Frustration among 13 commuting Pauli strings on six qubits

Each site has a spin ½ with Pauli matrices X, Y, Z, and a string is a product of these. Using the relations among its commuting terms, find the lowest eigenvalue E₀ of
  (a) H = 5X₁Z₂ − 3Z₄X₅ − 2Z₄Z₆ + 2X₅Z₆ − 3Y₁Y₂Z₃ − 4X₁Y₃Z₄ + 2X₁Y₃X₅ + 5X₁Y₃Z₆ − 2Z₂Y₃Z₄ − 3Z₂Y₃X₅ + 2Y₁X₂X₃X₅ + 4Z₁Y₂X₃Z₆ − 5Z₃X₄Z₅X₆
  (b) H = −Y₁Z₂ − Z₄Y₅ − 2Z₄Y₆ − 2Y₅Y₆ − 2Z₁X₂X₃ − 2X₁Y₂X₃ − 2Y₁Z₃Z₄ + Y₁Z₃Y₆ − Z₂Z₃Z₄ + Z₂Z₃Y₆ − 2Z₁Y₂Y₃Y₅ + 2X₃X₄X₅X₆ − 2X₃X₄Z₅Z₆
  (c) H = −5X₁X₂ − 4Z₄Z₅ + 4Z₄Z₆ − 4Z₅Z₆ − 4Z₁Z₂Z₃ − 4X₁X₃Z₄ − 2X₁X₃Z₆ − 5X₂X₃Z₄ − 2X₂X₃Z₅ − 4X₂X₃Z₆ + 5Y₁Z₂Y₃Z₅ − 5Z₁Y₂Y₃Z₅ + 2Z₃X₄Y₅X₆
  (d) H = −2X₁X₂ − 3Z₄X₅ − 4Z₄Z₆ + 5X₅Z₆ − 3Y₁Y₂Z₃ + 2Z₁Z₂Z₃ + 4X₁X₃Z₄ + 3X₁X₃Z₆ − 3X₂X₃Z₄ − 4Z₁Y₂Y₃X₅ − 2X₁X₂Z₄Z₆ − 5X₁X₂X₅Z₆ − 4Z₃X₄Z₅X₆

(a) Give each string the sign that H favours: g₁ = −X₁Z₂, g₂ = Z₄X₅, g₃ = Z₄Z₆, g₄ = −X₅Z₆, g₅ = Y₁Y₂Z₃, g₆ = X₁Y₃Z₄, g₇ = −X₁Y₃X₅, g₈ = −X₁Y₃Z₆, g₉ = Z₂Y₃Z₄, g₁₀ = Z₂Y₃X₅, g₁₁ = −Y₁X₂X₃X₅, g₁₂ = −Z₁Y₂X₃Z₆, g₁₃ = Z₃X₄Z₅X₆. With the projectors uₖ = (1 − gₖ)/2,
  H = −42 + 10u₁ + 6u₂ + 4u₃ + 4u₄ + 6u₅ + 8u₆ + 4u₇ + 10u₈ + 4u₉ + 6u₁₀ + 4u₁₁ + 8u₁₂ + 10u₁₃.

Where a product is −1, at least one factor is −1. Among the frustrated products are
  g₁g₆g₉ = (−Z₂Y₃Z₄)(Z₂Y₃Z₄) = −1, so u₁ + u₆ + u₉ ≥ 1
  g₂g₃g₄ = (X₅Z₆)(−X₅Z₆) = −1, so u₂ + u₃ + u₄ ≥ 1
  g₂g₆g₇ = (X₁Y₃X₅)(−X₁Y₃X₅) = −1, so u₂ + u₆ + u₇ ≥ 1
  g₃g₆g₈ = (X₁Y₃Z₆)(−X₁Y₃Z₆) = −1, so u₃ + u₆ + u₈ ≥ 1
  g₄g₇g₈ = (X₁Y₃Z₆)(−X₁Y₃Z₆) = −1, so u₄ + u₇ + u₈ ≥ 1
  g₅g₈g₁₂ = (Z₁Y₂X₃Z₆)(−Z₁Y₂X₃Z₆) = −1, so u₅ + u₈ + u₁₂ ≥ 1
  g₅g₁₀g₁₁ = (Y₁X₂X₃X₅)(−Y₁X₂X₃X₅) = −1, so u₅ + u₁₀ + u₁₁ ≥ 1
With weights 4, 3, 3, 1, 1, 2 and 4 they add up to 4u₁ + 6u₂ + 4u₃ + 4u₄ + 6u₅ + 8u₆ + 4u₇ + 4u₈ + 4u₉ + 4u₁₀ + 4u₁₁ + 2u₁₂ ≥ 18. No coefficient exceeds H's, so E₀ ≥ −42 + 18 = −24.

The strings g₁, g₂, g₃, g₅, g₆ and g₁₃ are independent, so some state has g₁ = g₂ = g₃ = g₁₃ = 1, g₅ = g₆ = −1. In it
  g₄ = −g₂g₃ = −1
  g₇ = −g₂g₆ = 1
  g₈ = −g₃g₆ = 1
  g₉ = −g₁g₆ = 1
  g₁₀ = −g₁g₂g₆ = 1
  g₁₁ = g₁g₂g₅g₆ = 1
  g₁₂ = g₃g₅g₆ = 1
It pays for g₄, g₅ and g₆, and has energy −42 + 4 + 6 + 8 = −24. The bounds meet, so E₀ = −24.

(b) Let g₁ = Y₁Z₂, g₂ = Z₄Y₅, g₃ = Z₄Y₆, g₄ = Y₅Y₆, g₅ = Z₁X₂X₃, g₆ = X₁Y₂X₃, g₇ = Y₁Z₃Z₄, g₈ = −Y₁Z₃Y₆, g₉ = Z₂Z₃Z₄, g₁₀ = −Z₂Z₃Y₆, g₁₁ = Z₁Y₂Y₃Y₅, g₁₂ = −X₃X₄X₅X₆, g₁₃ = X₃X₄Z₅Z₆. Then
  H = −21 + 2u₁ + 2u₂ + 4u₃ + 4u₄ + 4u₅ + 4u₆ + 4u₇ + 2u₈ + 2u₉ + 2u₁₀ + 4u₁₁ + 4u₁₂ + 4u₁₃.

Among the frustrated products are
  g₁g₅g₆ = (−X₁Y₂X₃)(X₁Y₂X₃) = −1, so u₁ + u₅ + u₆ ≥ 1
  g₃g₇g₈ = (Y₁Z₃Y₆)(−Y₁Z₃Y₆) = −1, so u₃ + u₇ + u₈ ≥ 1
  g₃g₉g₁₀ = (Z₂Z₃Y₆)(−Z₂Z₃Y₆) = −1, so u₃ + u₉ + u₁₀ ≥ 1
With weights 2, 2 and 2 they add up to 2u₁ + 4u₃ + 2u₅ + 2u₆ + 2u₇ + 2u₈ + 2u₉ + 2u₁₀ ≥ 6, so E₀ ≥ −21 + 6 = −15.

The strings g₁, g₂, g₃, g₅, g₇ and g₁₂ are independent, so some state has g₁ = −1, g₂ = g₃ = g₅ = g₇ = g₁₂ = 1. In it
  g₄ = g₂g₃ = 1
  g₆ = −g₁g₅ = 1
  g₈ = −g₃g₇ = −1
  g₉ = g₁g₇ = −1
  g₁₀ = −g₁g₃g₇ = 1
  g₁₁ = −g₁g₂g₅g₇ = 1
  g₁₃ = g₂g₃g₁₂ = 1
It pays for g₁, g₈ and g₉, and has energy −21 + 2 + 2 + 2 = −15. The bounds meet, so E₀ = −15.

(c) Let g₁ = X₁X₂, g₂ = Z₄Z₅, g₃ = −Z₄Z₆, g₄ = Z₅Z₆, g₅ = Z₁Z₂Z₃, g₆ = X₁X₃Z₄, g₇ = X₁X₃Z₆, g₈ = X₂X₃Z₄, g₉ = X₂X₃Z₅, g₁₀ = X₂X₃Z₆, g₁₁ = −Y₁Z₂Y₃Z₅, g₁₂ = Z₁Y₂Y₃Z₅, g₁₃ = −Z₃X₄Y₅X₆. Then
  H = −50 + 10u₁ + 8u₂ + 8u₃ + 8u₄ + 8u₅ + 8u₆ + 4u₇ + 10u₈ + 4u₉ + 8u₁₀ + 10u₁₁ + 10u₁₂ + 4u₁₃.

Among the frustrated products are
  g₁g₁₁g₁₂ = (−Z₁Y₂Y₃Z₅)(Z₁Y₂Y₃Z₅) = −1, so u₁ + u₁₁ + u₁₂ ≥ 1
  g₃g₈g₁₀ = (−X₂X₃Z₆)(X₂X₃Z₆) = −1, so u₃ + u₈ + u₁₀ ≥ 1
With weights 10 and 8 they add up to 10u₁ + 8u₃ + 8u₈ + 8u₁₀ + 10u₁₁ + 10u₁₂ ≥ 18, so E₀ ≥ −50 + 18 = −32.

The strings g₁, g₂, g₃, g₅, g₆ and g₁₃ are independent, so some state has g₁ = g₂ = g₅ = g₆ = g₁₃ = 1, g₃ = −1. In it
  g₄ = −g₂g₃ = 1
  g₇ = −g₃g₆ = 1
  g₈ = g₁g₆ = 1
  g₉ = g₁g₂g₆ = 1
  g₁₀ = −g₁g₃g₆ = 1
  g₁₁ = g₂g₅g₆ = 1
  g₁₂ = −g₁g₂g₅g₆ = −1
It pays for g₃ and g₁₂, and has energy −50 + 8 + 10 = −32. The bounds meet, so E₀ = −32.

(d) Let g₁ = X₁X₂, g₂ = Z₄X₅, g₃ = Z₄Z₆, g₄ = −X₅Z₆, g₅ = Y₁Y₂Z₃, g₆ = −Z₁Z₂Z₃, g₇ = −X₁X₃Z₄, g₈ = −X₁X₃Z₆, g₉ = X₂X₃Z₄, g₁₀ = Z₁Y₂Y₃X₅, g₁₁ = X₁X₂Z₄Z₆, g₁₂ = X₁X₂X₅Z₆, g₁₃ = Z₃X₄Z₅X₆. Then
  H = −44 + 4u₁ + 6u₂ + 8u₃ + 10u₄ + 6u₅ + 4u₆ + 8u₇ + 6u₈ + 6u₉ + 8u₁₀ + 4u₁₁ + 10u₁₂ + 8u₁₃.

Among the frustrated products are
  g₁g₄g₁₂ = (−X₁X₂X₅Z₆)(X₁X₂X₅Z₆) = −1, so u₁ + u₄ + u₁₂ ≥ 1
  g₁g₇g₉ = (−X₂X₃Z₄)(X₂X₃Z₄) = −1, so u₁ + u₇ + u₉ ≥ 1
  g₂g₃g₄ = (X₅Z₆)(−X₅Z₆) = −1, so u₂ + u₃ + u₄ ≥ 1
  g₈g₉g₁₁ = (−X₁X₂Z₄Z₆)(X₁X₂Z₄Z₆) = −1, so u₈ + u₉ + u₁₁ ≥ 1
  g₄g₅g₆g₁₂ = (−Y₁Y₂Z₃X₅Z₆)(−Z₁Z₂Z₃)(X₁X₂X₅Z₆) = (−X₁X₂X₅Z₆)(X₁X₂X₅Z₆) = −1, so u₄ + u₅ + u₆ + u₁₂ ≥ 1
  g₆g₈g₁₀g₁₂ = (−Y₁Z₂Y₃Z₆)(Z₁Y₂Y₃X₅)(X₁X₂X₅Z₆) = (−X₁X₂X₅Z₆)(X₁X₂X₅Z₆) = −1, so u₆ + u₈ + u₁₀ + u₁₂ ≥ 1
With weights 2, 2, 6, 4, 2 and 2 they add up to 4u₁ + 6u₂ + 6u₃ + 10u₄ + 2u₅ + 4u₆ + 2u₇ + 6u₈ + 6u₉ + 2u₁₀ + 4u₁₁ + 6u₁₂ ≥ 18, so E₀ ≥ −44 + 18 = −26.

The strings g₁, g₂, g₃, g₅, g₇ and g₁₃ are independent, so some state has g₁ = g₂ = −1, g₃ = g₅ = g₇ = g₁₃ = 1. In it
  g₄ = −g₂g₃ = 1
  g₆ = g₁g₅ = −1
  g₈ = g₃g₇ = 1
  g₉ = −g₁g₇ = 1
  g₁₀ = −g₂g₅g₇ = 1
  g₁₁ = g₁g₃ = −1
  g₁₂ = g₁g₂g₃ = 1
It pays for g₁, g₂, g₆ and g₁₁, and has energy −44 + 4 + 6 + 4 + 4 = −26. The bounds meet, so E₀ = −26.